Proving the ground-state spin of a ligand-bridged pair of ions of spin 1 and 3/2, with a hole as the crystal field varies

The cluster has six orbitals and six electrons, with model parameters in eV:
- ion A: orbitals d₁ and d₂ at ε = −8; U = 6, J = 1
- ligand L: orbital p at ε = −4; U = 4
- ion B: orbitals d₁, d₂ and d₃ at ε = −12; U = 6, J = 1
Each atom has Σ εᵢnᵢ + U Σ nᵢ↑nᵢ↓, plus Kanamori's (U − 5J/2)nᵢnⱼ − 2J Sᵢ·Sⱼ + J(c†ᵢ↑c†ᵢ↓cⱼ↓cⱼ↑ + h.c.) for each pair of its orbitals. The hopping −t Σσ (c†ᵢσ cⱼσ + h.c.) has t = 1.2 for A(d₁)–L(p) and B(d₁)–L(p).

Let H(λ) be this Hamiltonian with λ eV added to the levels of A(d₁) and B(d₁). E(S) is the finite model's lowest energy with six electrons and total spin S. Which spin is lowest at each point of 2 ≤ λ ≤ 5?

Lower bounds are rounded down, intervals where the spin is proved are rounded inwards, and those that contain a crossing outwards. Percentages come from the printed intervals.

Values on a grid prove nothing in between, but each E is a minimum of functions linear in λ, and so is concave. It therefore lies above the chord through any two lower bounds, between their points, and below the straight line ⟨H(λ)⟩ of any one trial state, whose slope is that state's occupation of the raised orbitals. The lower bounds below come from verified Cholesky factorizations (the numbers of multiplets are 189 for S = 1 and 35 for S = 2; 0.2 s in all), and the lines from the lowest state at each point, rounded upwards.

λ | E(1) ≥ | line above E(1) | E(2) ≥ | line above E(2) | other spins ≥
2 | −41.1163 | −44.8765 + 1.8802λ | −41.2801 | −45.0366 + 1.8784λ | −40.7242
3 | −39.2746 | −44.6694 + 1.7983λ | −39.4391 | −44.8377 + 1.7996λ | −38.8214
3.25 | −38.9832 | −41.9599 + 0.916λ | −38.9922 | −44.7632 + 1.7758λ | −38.3662
4 | −38.3291 | −41.6323 + 0.8259λ | −37.6903 | −44.4622 + 1.693λ | −37.7970
5 | −37.5746 | −40.9627 + 0.6777λ | −36.2791 | −41.4843 + 1.0411λ | −37.5224

The lines above E(1) from λ = 4 and 5 meet at λ ≈ 4.5182, at a height of −37.9007. The nearest rival chord, under the other spins, is at −37.6547 there and clears both ends too, so S = 1 on that whole interval. Between λ = 3.25 and 4, the chord under E(1) minus the line −44.7632 + 1.7758λ above E(2) goes from 0.00865 to −0.6691, which gives S = 2 from 3.25 up to 3.2595. Between λ = 4 and 5, the chord under the other spins minus the line −41.6323 + 0.8259λ above E(1) goes from 0.5317 to −0.0196, which gives S = 1 from 4 up to 4.964. The points were chosen one at a time, each near the middle of a long stretch that was still open. Using every interval's chords and the lines from its two ends, they decide this much:

point added | proved | share of the range left open
2 and 5 | S = 2 on (2, 2.23); S = 1 on (4.87, 5) | 88%
4 | S = 2 on (2, 2.33); S = 1 on (3.35, 5) | 34%
3 | S = 2 on (2, 3.19); S = 1 on (3.31, 5) | 4.0%
3.25 | S = 2 on (2, 3.2595); S = 1 on (3.2614, 5) | 0.063%

The quintet and the triplet cross somewhere in 3.2595 ≤ λ ≤ 3.2614. At λ = 3.25 their lines' slopes are 1.7758 and 0.916, so raising λ favours the triplet.